Lowest subband of a pair of parallel wires with 250 meV barriers

In this cross-section the outer rectangles reach to infinity. The inner columns are 5, 4 and 5 nm wide, and the inner row is 8 nm high.

  1    2    3    4    5
  6   [7]   8   [9]  10
 11   12   13   14   15

Brackets mark the well material, with V = 0 and effective mass m = 0.067. Elsewhere V = 250 meV and m = 0.092. Bound the lowest level E of −∇·c∇ + V in the plane, where c = (38.1/m) meV·nm². Where is the coarse lower bound's slack?

Bounds are rounded outwards (lower ones down, upper ones up). Gaps come from the printed bounds.

In meV and nm, c = 568.7 in the well and 414.1 outside. Motion along any one column or row costs at least that line's one-dimensional lowest level ε.

line | well widths | ε ≥
column 1, 6, 11 | no well | 250
column 2, 7, 12 | 8 nm | 41.9
column 3, 8, 13 | no well | 250
column 4, 9, 14 | 8 nm | 41.9
column 5, 10, 15 | no well | 250
row 1, 2, 3, 4, 5 | no well | 250
row 6, 7, 8, 9, 10 | 5 nm and 5 nm | 72.4
row 11, 12, 13, 14, 15 | no well | 250

With ε as the potential along the other axis, and the smaller c throughout, the adiabatic bound is E ≥ 102.5 by columns and 105.2 by rows. Hard walls around a 5×8 nm rectangle give E ≤ 568.7×89π²/1600 ≤ 312.3, too high to show binding.

Hersch's method gives each shared border its own number p, and adds p∫ψ² over that border to the energy on one side and −p∫ψ² on the other, which changes nothing in total. Each rectangle then separates into intervals with these Robin coefficients at their ends (c∂ψ/∂n + pψ = 0), and E is at least the lowest rectangle's level. The table gives each interval's two coefficients and its ground state, with rounded constants and coordinates measured within the rectangle, and adds up the exact levels, each rounded down.

rectangle | x ends: ground state | y ends: ground state | level ≥
1 | (open, −161.4): exp(0.390x) | (−177.7, open): exp(−0.429y) | 250 − 63.0 − 76.3 = 110.7
2 | (161.4, 112.6): cos(0.318x − 0.89) | (−273.9, open): exp(−0.661y) | 250 + 42.0 − 181.2 = 110.8
3 | (−112.6, −112.6): cosh(0.406x − 0.81) | (−171.5, open): exp(−0.414y) | 250 − 68.2 − 71.1 = 110.7
4 | (112.6, 161.4): cos(0.318x − 0.71) | (−273.9, open): exp(−0.661y) | 250 + 42.0 − 181.2 = 110.8
5 | (−161.4, open): exp(−0.390x) | (−177.7, open): exp(−0.429y) | 250 − 63.0 − 76.3 = 110.7
6 | (open, −262.7): exp(0.634x) | (177.7, 177.7): sin(0.258y + 0.54) | 250 − 166.7 + 27.4 = 110.7
7 | (262.7, 223.6): cos(0.352x − 0.92) | (273.9, 273.9): sin(0.266y + 0.51) | 70.4 + 40.3 = 110.7
8 | (−223.6, −223.6): cosh(0.633x − 1.3) | (171.5, 171.5): sin(0.255y + 0.55) | 250 − 166.1 + 26.8 = 110.7
9 | (223.6, 262.7): cos(0.352x − 0.84) | (273.9, 273.9): sin(0.266y + 0.51) | 70.4 + 40.3 = 110.7
10 | (−262.7, open): exp(−0.634x) | (177.7, 177.7): sin(0.258y + 0.54) | 250 − 166.7 + 27.4 = 110.7
11 | (open, −161.4): exp(0.390x) | (open, −177.7): exp(0.429y) | 250 − 63.0 − 76.3 = 110.7
12 | (161.4, 112.6): cos(0.318x − 0.89) | (open, −273.9): exp(0.661y) | 250 + 42.0 − 181.2 = 110.8
13 | (−112.6, −112.6): cosh(0.406x − 0.81) | (open, −171.5): exp(0.414y) | 250 − 68.2 − 71.1 = 110.7
14 | (112.6, 161.4): cos(0.318x − 0.71) | (open, −273.9): exp(0.661y) | 250 + 42.0 − 181.2 = 110.8
15 | (−161.4, open): exp(−0.390x) | (open, −177.7): exp(0.429y) | 250 − 63.0 − 76.3 = 110.7

Hence E ≥ 110.7, set by rectangles 1, 3, 5, 6, 7, 8, 9, 10, 11, 13 and 15. Subdividing tightens this. Each row below uses the optimal p on its grid for the lower bound, and Rayleigh–Ritz with piecewise biquadratic functions for the upper one. Those end in exponential tails.

parts per inner side | per open side | numbers p | lower | upper | gap/upper | time
1 | 1 | 22 | 110.83 | 111.47 | 0.57% | 8 ms
2 | 2 | 104 | 110.91 | 111.13 | 0.20% | 20 ms
4 | 4 | 448 | 110.962 | 111.025 | 0.057% | 50 ms
8 | 8 | 1856 | 110.983 | 110.998 | 0.014% | 0.2 s
16 | 17 | 8068 | 110.9906 | 110.9938 | 0.0029% | 1.0 s

Against 110.9938, the adiabatic 105.2 is 5.2% too low, Hersch's 110.7 is 0.26% too low, and the hard-wall value is 2.81 times as high.

With undivided rectangles, the best p makes all 15 levels equal, and their Lagrange multipliers act as probabilities. On the best trial state the 15 inequalities have a total slack of 110.9938 − 110.83 ≈ 0.16. The shares, uncertified, are:

rectangle | multiplier | trial probability | slack
7, 9 (each) | 39.5% | 39.5% | 0.5%
8 | 8.5% | 8.6% | 6.1%
6, 10 (each) | 2.9% | 3.0% | 3.0%
2, 4, 12, 14 (each) | 1.3% | 1.3% | 5.0%
3, 13 (each) | 0.5% | 0.4% | 16.6%
1, 5, 11, 15 (each) | 0.2% | 0.1% | 8.4%
sum as rounded | 100.3% | 100.0% | 99.9%